Ternary alloy on the fcc lattice: how to share the energy among clusters

The infinite fcc lattice consists of the integer points (x, y, z) with x + y + z even, with metric R² = x² + y² + z². Each site holds an atom X, Y or Z. An X or Y has the energy −μ, and a pair of them has V, labelled by its symmetry class and species. Z has no energy.

class | R² | example | pairs per site
1 | 2 | (0,0,0) to (1,1,0) | 6
3 | 6 | (0,0,0) to (2,1,1) | 12

Bound the ground-state energy per site, E₀, for (V₁_XX, V₁_YY, V₁_XY, V₃_XX, V₃_YY, V₃_XY, μ_X, μ_Y) = (3, 2, −1, 1, 1, 1, 26, 17), (6, 6, 3, 1, −1, −2, 14, 17) and (5, 4, −2, 3, 2, 2, 29, 47).

Lower bounds given as decimals are rounded down. Gaps come from the printed bounds.

With θ and P the fractions of sites and of ordered pairs that hold those species, the energy per site is E = 6V₁_XX P₁_XX + 6V₁_YY P₁_YY + 12V₁_XY P₁_XY + 12V₃_XX P₃_XX + 12V₃_YY P₃_YY + 24V₃_XY P₃_XY − μ_X θ_X − μ_Y θ_Y. If a cluster's energy ε averages to E over its symmetry images, then E₀ ≥ min ε. Equal shares divide each coefficient by the number of such terms in the cluster. Optimized shares, from a linear program, move weight between terms that are congruent under the lattice's symmetries. Consistent marginals also allow differences of congruent products that are not in H, which average to zero too. Every bound is checked exactly on all states. The clusters need not be nested, and a site's letter also stands for its value.

sites | cluster | terms in θ_X, θ_Y, P₁_XX, P₁_YY, P₁_XY, P₃_XX, P₃_YY, P₃_XY | states up to symmetry
4 | a (0,−1,−1), b (2,0,0), c (1,1,0), d (1,0,1) | 4, 4, 3, 3, 6, 3, 3, 6 | 30
5 | a (1,2,−1), b (0,0,0), c (2,0,0), d (0,1,1), e (2,1,1) | 5, 5, 2, 2, 4, 6, 6, 12 | 81
7 | a (0,1,−1), b (1,2,−1), c (0,0,0), d (1,1,0), e (2,2,0), f (1,0,1), g (2,1,1) | 7, 7, 12, 12, 24, 6, 6, 12 | 276
8 | a (1,0,−1), b (0,1,−1), c (1,−1,0), d (2,0,0), e (−1,1,0), f (0,2,0), g (1,0,1), k (0,1,1) | 8, 8, 12, 12, 24, 10, 10, 20 | 1053

The 4-site cluster can be checked by hand. The table below lists its states up to symmetry, with their sums of the terms in θ_X, θ_Y, P₁_XX, P₁_YY, P₁_XY, P₃_XX, P₃_YY, P₃_XY, and their energies.
For (3, 2, −1, 1, 1, 1, 26, 17), equal shares for (θ_X, θ_Y, P₁_XX, P₁_YY, P₁_XY, P₃_XX, P₃_YY, P₃_XY) are (−13/2, −17/4, 6, 4, −2, 4, 4, 4), which gives ε₁ ≥ −61/4. Adding (17/14)(bˣ + cˣ + dˣ) − (51/14)aˣ + (39/28)(bʸ + cʸ + dʸ) − (117/28)aʸ + (6/7)(aˣbʸ + aˣcʸ + aˣdʸ) − (6/7)(aʸbˣ + aʸcˣ + aʸdˣ) (aˣ is 1 if a holds X, and otherwise 0), which averages to 0, gives ε₁′ ≥ −80/7.
For (6, 6, 3, 1, −1, −2, 14, 17), equal shares are (−7/2, −17/4, 12, 12, 6, 4, −4, −8), which gives ε₂ ≥ −18. Adding −(53/14)(bˣ + cˣ + dˣ) + (159/14)aˣ − (177/28)(bʸ + cʸ + dʸ) + (531/28)aʸ + (19/7)(aˣbʸ + aˣcʸ + aˣdʸ) − (19/7)(aʸbˣ + aʸcˣ + aʸdˣ), which averages to 0, gives ε₂′ ≥ −83/7.
For (5, 4, −2, 3, 2, 2, 29, 47), equal shares are (−29/4, −47/4, 10, 8, −4, 12, 8, 8), which gives ε₃ ≥ −123/4. Adding (127/28)(bˣ + cˣ + dˣ) − (381/28)aˣ + (75/28)(bʸ + cʸ + dʸ) − (225/28)aʸ + (15/14)(aˣbʸ + aˣcʸ + aˣdʸ) − (15/14)(aʸbˣ + aʸcˣ + aʸdˣ), which averages to 0, gives ε₃′ ≥ −146/7.

abcd | sums of its terms | 4ε₁ | 7ε₁′ | 4ε₂ | 7ε₂′ | 4ε₃ | 14ε₃′
ZZZZ | 0, 0, 0, 0, 0, 0, 0, 0 | 0 | 0 | 0 | 0 | 0 | 0
ZZZX | 1, 0, 0, 0, 0, 0, 0, 0 | −26 | −37 | −14 | −51 | −29 | −38
ZZZY | 0, 1, 0, 0, 0, 0, 0, 0 | −17 | −20 | −17 | −74 | −47 | −127
ZZXX | 2, 0, 1, 0, 0, 0, 0, 0 | −28 | −32 | 20 | −18 | −18 | 64
ZZXY | 1, 1, 0, 0, 1, 0, 0, 0 | −51 | −71 | −7 | −83 | −92 | −221
ZZYY | 0, 2, 0, 1, 0, 0, 0, 0 | −18 | −12 | 14 | −64 | −62 | −142
ZXXX | 3, 0, 3, 0, 0, 0, 0, 0 | −6 | 15 | 102 | 99 | 33 | 306
ZXXY | 2, 1, 1, 0, 2, 0, 0, 0 | −61 | −80 | 51 | −8 | −97 | −175
ZXYY | 1, 2, 0, 1, 2, 0, 0, 0 | −60 | −77 | 48 | −31 | −123 | −292
ZYYY | 0, 3, 0, 3, 0, 0, 0, 0 | −3 | 24 | 93 | 30 | −45 | −45
XZZZ | 1, 0, 0, 0, 0, 0, 0, 0 | −26 | −71 | −14 | 55 | −29 | −292
XZZX | 2, 0, 0, 0, 0, 1, 0, 0 | −36 | −80 | −12 | 32 | −10 | −162
XZZY | 1, 1, 0, 0, 0, 0, 0, 1 | −27 | −57 | −63 | −56 | −44 | −292
XZXX | 3, 0, 1, 0, 0, 2, 0, 0 | −22 | −47 | 38 | 93 | 49 | 108
XZXY | 2, 1, 0, 0, 1, 1, 0, 1 | −45 | −80 | −37 | −37 | −41 | −218
XZYY | 1, 2, 0, 1, 0, 0, 0, 2 | −12 | −15 | −64 | −83 | −27 | −180
XXXX | 4, 0, 3, 0, 0, 3, 0, 0 | 16 | 28 | 136 | 238 | 148 | 518
XXXY | 3, 1, 1, 0, 2, 2, 0, 1 | −39 | −61 | 37 | 66 | 2 | −4
XXYY | 2, 2, 0, 1, 2, 1, 0, 2 | −38 | −52 | −14 | −22 | −40 | −162
XYYY | 1, 3, 0, 3, 0, 0, 0, 3 | 19 | 55 | −17 | −26 | 22 | 44
YZZZ | 0, 1, 0, 0, 0, 0, 0, 0 | −17 | −59 | −17 | 103 | −47 | −277
YZZX | 1, 1, 0, 0, 0, 0, 0, 1 | −27 | −74 | −63 | −23 | −44 | −218
YZZY | 0, 2, 0, 0, 0, 0, 1, 0 | −18 | −51 | −50 | 1 | −62 | −292
YZXX | 2, 1, 1, 0, 0, 0, 0, 2 | −13 | −47 | −61 | −65 | −1 | −19
YZXY | 1, 2, 0, 0, 1, 0, 1, 1 | −36 | −80 | −72 | −83 | −75 | −289
YZYY | 0, 3, 0, 1, 0, 0, 2, 0 | −3 | −15 | −35 | −17 | −45 | −195
YXXX | 3, 1, 3, 0, 0, 0, 0, 3 | 25 | 22 | −11 | −23 | 82 | 320
YXXY | 2, 2, 1, 0, 2, 0, 1, 2 | −30 | −67 | −46 | −83 | −48 | −146
YXYY | 1, 3, 0, 1, 2, 0, 2, 1 | −29 | −58 | −33 | −59 | −74 | −248
YYYY | 0, 4, 0, 3, 0, 0, 3, 0 | 28 | 49 | 28 | 49 | 4 | 14

For (3, 2, −1, 1, 1, 1, 26, 17), take species Y where 3x + z ≡ 0, 2 mod 6; species X for 3, 5; otherwise species Z (6-site cell). Its moments (θ_X, θ_Y, P₁_XX, P₁_YY, P₁_XY, P₃_XX, P₃_YY, P₃_XY) are (1/3, 1/3, 1/18, 1/18, 1/6, 1/18, 1/18, 1/9), so E₀ ≤ −32/3. The table gives a lowest state of each cluster under equal shares, and its lower bounds. Gaps, in brackets, are relative to the ordering energy (a uniformly random configuration’s energy minus this one’s), −7 + 32/3 = 11/3. An entry “same” repeats the bound to its left.

sites | lowest state | equal | optimized | marginals
4 | ZXXY | −61/4 (125%) | −80/7 (21%) | same
5 | ZXXYY | −96/5 (233%) | −31/2 (132%) | same
7 | ZXXYXXZ | −86/7 (44%) | −87/8 (5.7%) | −97/9 (3.0%)
8 | ZXXYYYZX | −513/40 (59%) | −11.075 (11%) | −965/88 (8.2%)

So −97/9 ≤ E₀ ≤ −32/3. On 4 sites equal shares pick ZXXY, which, averaged over the cluster's symmetries, gives ⟨aˣ⟩ = 0 but ⟨bˣ⟩ = 2/3, although these are congruent. On 7 sites optimized shares still allow ZZYXYXY (1/4), ZXXZYYX (1/4), ZXXYXXZ (1/8), ZXXYYYX (1/4) and ZYYXYYZ (1/8), which give ⟨aʸdˣeˣ⟩ = 1/48 but ⟨aʸbˣeˣ⟩ = 0.

For (6, 6, 3, 1, −1, −2, 14, 17), take species X at (0,0,0), (0,0,2); species Z at (1,0,1), (0,1,3); otherwise species Y, with periods (2,0,0), (0,2,0), (0,0,4) (8-site cell). Its moments are (1/4, 1/2, 0, 1/6, 1/6, 0, 1/4, 1/6), so E₀ ≤ −11. Gaps, in brackets, are relative to the ordering energy, −11/3 + 11 = 22/3.

sites | lowest state | equal | optimized | marginals
4 | YZXY | −18 (95%) | −83/7 (12%) | same
5 | XZYYZ | −98/5 (117%) | −43/3 (45%) | same
7 | XYYZYYX | −152/7 (146%) | −44/3 (50%) | same
8 | ZXYYZZZX | −287/20 (46%) | −11.527 (7.2%) | −264/23 (6.5%)

So −264/23 ≤ E₀ ≤ −11. On 4 sites equal shares pick YZXY, which gives ⟨aʸ⟩ = 1 but ⟨bʸ⟩ = 1/3.

For (5, 4, −2, 3, 2, 2, 29, 47), take species X at (0,0,0); species Z at (1,0,1); otherwise species Y, with periods (2,0,0), (0,2,0), (0,0,2) (4-site cell). Its moments are (1/4, 1/2, 0, 1/6, 1/6, 0, 1/6, 1/6), so E₀ ≤ −75/4. Gaps, in brackets, are relative to the ordering energy, −10 + 75/4 = 35/4.

sites | lowest state | equal | optimized | marginals
4 | ZXYY | −123/4 (137%) | −146/7 (24%) | same
5 | ZXXYY | −172/5 (179%) | −99/4 (69%) | same
7 | ZYYXYYZ | −23 (49%) | −19 (2.9%) | −359/19 (1.7%)
8 | ZXZYYYZX | −883/40 (38%) | −19.612 (9.9%) | −19.360 (7.0%)

So −359/19 ≤ E₀ ≤ −75/4. On 7 sites optimized shares still allow ZZZYZXY (1/8), ZZYZYXY (3/8), ZXYYYXZ (5/16) and ZYYXYYZ (3/16), which give ⟨aʸdʸeˣ⟩ = 5/96 but ⟨aʸbʸcˣ⟩ = 1/32.

The linear programs for the two largest clusters took 0.1 s on 7 sites and 0.5 s on 8 sites.